A band-filling lower bound for the Hubbard model on the square lattice with diagonal bonds at n = 1

Spin-½ electrons move on an infinite two-dimensional lattice. The bond vectors, in the lattice basis, are of two types:
  α (sides): (1,0), (0,1), with t = 1
  β (diagonals): (1,1), (1,−1), with t = −0.2
Each site has eight bonds.

  H = −Σ_bonds t T_ij + Σ_sites U d_i,

with T_ij = Σ_σ (c†_iσ c_jσ + h.c.), n_i = n_i↑ + n_i↓ and d_i = n_i↑ n_i↓. Here U = 12. There is n = 1 electron per site, and e is the ground-state energy per site. How well does Pauli's principle for the Hubbard operators bound e?

Bounds are rounded outwards (lower ones down, upper ones up). Gaps and percentages come from the printed numbers.

All sites are equivalent, so a ground state averaged over lattice symmetries and spin rotations has ⟨n_iσ⟩ = 1/2. Split c_σ into ξ_σ = c_σ(1 − n_−σ) and η_σ = c_σ n_−σ. Their mean anticommutators are 1/2 and 1/2, with no cross term. On a site Σ_σ η†η = 2d and ξ†η = 0, so for any μ and λ, H − μN is a quadratic form in (ξ, η). Each level ε of the hopping matrix gives it the block [[ε − μ, ε − λ], [ε − λ, ε − μ + 6]]. Since 0 ≤ A†A ≤ {A, A†} for any sum A of these operators, the matching block of occupations lies between 0 and diag(1/2, 1/2). Its least energy f is the sum of the negative eigenvalues of that diagonal matrix times the form's block. They solve E² − τE + D = 0, with τ the product's trace and D its determinant. With both spins,
  e ≥ μ + 2 avg f(ε),
where avg is the mean over the levels.

The band is ε = −2 cos k₁ − 2 cos k₂ + 0.4 cos(k₁ + k₂) + 0.4 cos(k₁ − k₂). Let w sum the products of t over the walks of j steps from the origin to each site. By j:
    1: 1 on (−1,0), (0,−1), (0,1), (1,0); −0.2 on (−1,−1), (−1,1), (1,−1), (1,1). Σw² = 4.16.
    2: 4.16 on (0,0); 2 on 4 sites; 1.08 on 4 sites; −0.8 on 4 sites; −0.4 on 8 sites; 0.04 on 4 sites. Σw² = 41.8176.
    3: 9.72 on 4 sites; −4.8 on (0,0); −3.672 on 4 sites; 3.36 on 8 sites; −2.4 on 4 sites; 1.24 on 4 sites; −1.2 on 4 sites; −0.624 on 8 sites; 0.12 on 8 sites; −0.008 on 4 sites. Σw² = 583.3856.
    4: 41.8176 on (0,0); 28.32 on 4 sites; −19.776 on 4 sites; 19.3984 on 4 sites; −10.784 on 8 sites; 7.9456 on 4 sites; 5.44 on 8 sites; −4.992 on 4 sites; −2.528 on 8 sites; 1.4896 on 4 sites; −0.896 on 8 sites; 0.48 on 4 sites; 0.2464 on 8 sites; −0.032 on 8 sites; 0.0016 on 4 sites. Σw² ≈ 9613.5.
The moment M_j = avg ε^j is (−1)^j w at the start, and M_2j = Σw². These and longer walks give M_1 = 0, M_2 = 4.16, M_3 = 4.8, M_4 = 41.8176, M_5 = 101.76, M_6 = 583.3856, M_7 = 1954.176 and M_8 ≈ 9613.5. Numbers marked ≈ are rounded from exact fractions, which the later steps use.

A site's |t| add up to 4.8, so x = ε/4.8 lies in [−1, 1], and any polynomial p(x) ≤ f there gives a bound. It suffices that p ≤ 0, p ≤ τ and p² − τp + D ≥ 0, which exact root isolation confirms. The mean of x^j is M_j/4.8^j, shown rounded where it is long.
  μ = 2, λ = 0: τ = ε + 1, D = 0.5ε − 2, p = −1.588x² + 2.4x − 1.028, and 2 + 2(−1.028 − 1.588 × 13/72) gives e ≥ −0.6295.
  μ = 2.8, λ = −0.1: τ = ε + 0.2, D = 0.05ε − 2.2425, p = 0.467x⁴ + 0.031x³ − 1.789x² + 2.326x − 1.409, and 2.8 + 2(−1.409 − 1.789 × 13/72 + 0.031 × 25/576 + 0.467 × 0.078776) gives e ≥ −0.5878.
  μ = 3.5, λ = −0.1: τ = ε − 0.5, D = −0.3ε − 2.19, p = −0.375x⁶ − 0.007x⁵ + 0.908x⁴ + 0.048x³ − 1.889x² + 2.323x − 1.753, and 3.5 + 2(−1.753 − 1.889 × 13/72 + 0.048 × 25/576 + 0.908 × 0.078776 − 0.007 × 0.039937 − 0.375 × 0.047699) gives e ≥ −0.5773.
For the last, with each entry rounded from its exact value:
ε | τ | D | roots | f | p
−4.8 | −5.300 | −0.750 | −5.438, 0.138 | −5.438 | −5.473
−3.6 | −4.100 | −1.110 | −4.355, 0.255 | −4.355 | −4.356
−2.4 | −2.900 | −1.470 | −3.340, 0.440 | −3.340 | −3.342
−1.2 | −1.700 | −1.830 | −2.448, 0.748 | −2.448 | −2.449
0 | −0.500 | −2.190 | −1.751, 1.251 | −1.751 | −1.753
1.2 | 0.700 | −2.550 | −1.285, 1.985 | −1.285 | −1.286
2.4 | 1.900 | −2.910 | −1.003, 2.903 | −1.003 | −1.007
3.6 | 3.100 | −3.270 | −0.832, 3.932 | −0.832 | −0.834
4.8 | 4.300 | −3.630 | −0.723, 5.023 | −0.723 | −0.745

Upper bounds come from trial states. Uncorrelated sites, filled at random so as to minimize just the on-site terms, have energy 0. A Hartree–Fock state in a doubled cell (local spins up to 0.47, hardly any net spin) gives e ≤ −0.3224. Separate strips holding 3/4 of the bonds, in matrix-product states of bond dimension 120, give e ≤ −0.3212. A gap is the distance from a lower bound to −0.3224, relative to the energy 0.3224 gained over the uncorrelated sites.

Higher degrees use longer walks:
highest degree allowed | μ | λ | lower bound | gap | seconds
2 | 2 | 0 | −0.6295 | 95% | 0.4
4 | 2.8 | −0.1 | −0.5878 | 82% | 0.3
6 | 3.5 | −0.1 | −0.5773 | 79% | 0.5
8 | 3.45 | −0.14 | −0.5730 | 78% | 0.3
12 | 3.49 | −0.14 | −0.5726 | 78% | 0.6
16 | 2.02 | −0.14 | −0.5726 | 78% | 1
24 | 3.78 | −0.14 | −0.5726 | 78% | 2

Bounding the two parts of H separately gives −1.6563 for the free band (at degree 24) and 0 for the on-site term, a gap of 414%. The table's last row closes 81% of that. With λ = μ, so that no multiple of ξ†η = 0 is added to H − μ Σ c†c, degree 24 gives −1.0316 in place of −0.5726.

Anderson's bound instead spreads one cell of H − μN over equivalent terms of an operator h on the sites 00 01 02 10 11 12, numbered from 1, and takes its lowest level over all particle numbers. Sites are named by position, so 10 is the site at (1,0). The best weights, at μ = 4.75, round to
  h = −1.21(T_12 + T_23 + T_45 + T_56)/4 − 0.16(T_14 + T_36)/2 − 0.63 T_25 + 0.4(T_15 + T_24 + T_26 + T_35)/4 + 1.95(d_1 + d_3 + d_4 + d_6)/4 + 10.05(d_2 + d_5)/2 − 0.22(n_1 + n_3 + n_4 + n_6)/4 − 4.53(n_2 + n_5)/2.
With 0, 1, 2, … electrons the lowest levels are about 0.00, −2.92, −4.95, −5.09, −5.27, −5.349, −5.355, −4.97, −4.54, −4.07, −3.56, −1.00, 2.50. The proved minimum gives e ≥ −5.3548 + 4.75 = −0.6048. A separate certificate, not shown, has less rounded coefficients, and its own minimum over all particle numbers gives −0.6047.
Below, n varies, and new upper bounds are from mean-field states.
n | separate parts | degree 24 | cluster | upper bound
1/4 | −0.6915 | −0.6776 | −0.7481 | −0.5800
1/2 | −1.1707 | −1.0633 | −1.1232 | −0.8205
3/4 | −1.4765 | −1.1382 | −1.0652 | −0.7345
1 | −1.6563 | −0.5726 | −0.6047 | −0.3224
The cluster beats the degree-24 bound at n = 3/4.

Result: −0.5726 ≤ e ≤ −0.3224, a gap of 78%. The lower bound comes from band filling at degree 12, by a separate certificate that is not shown.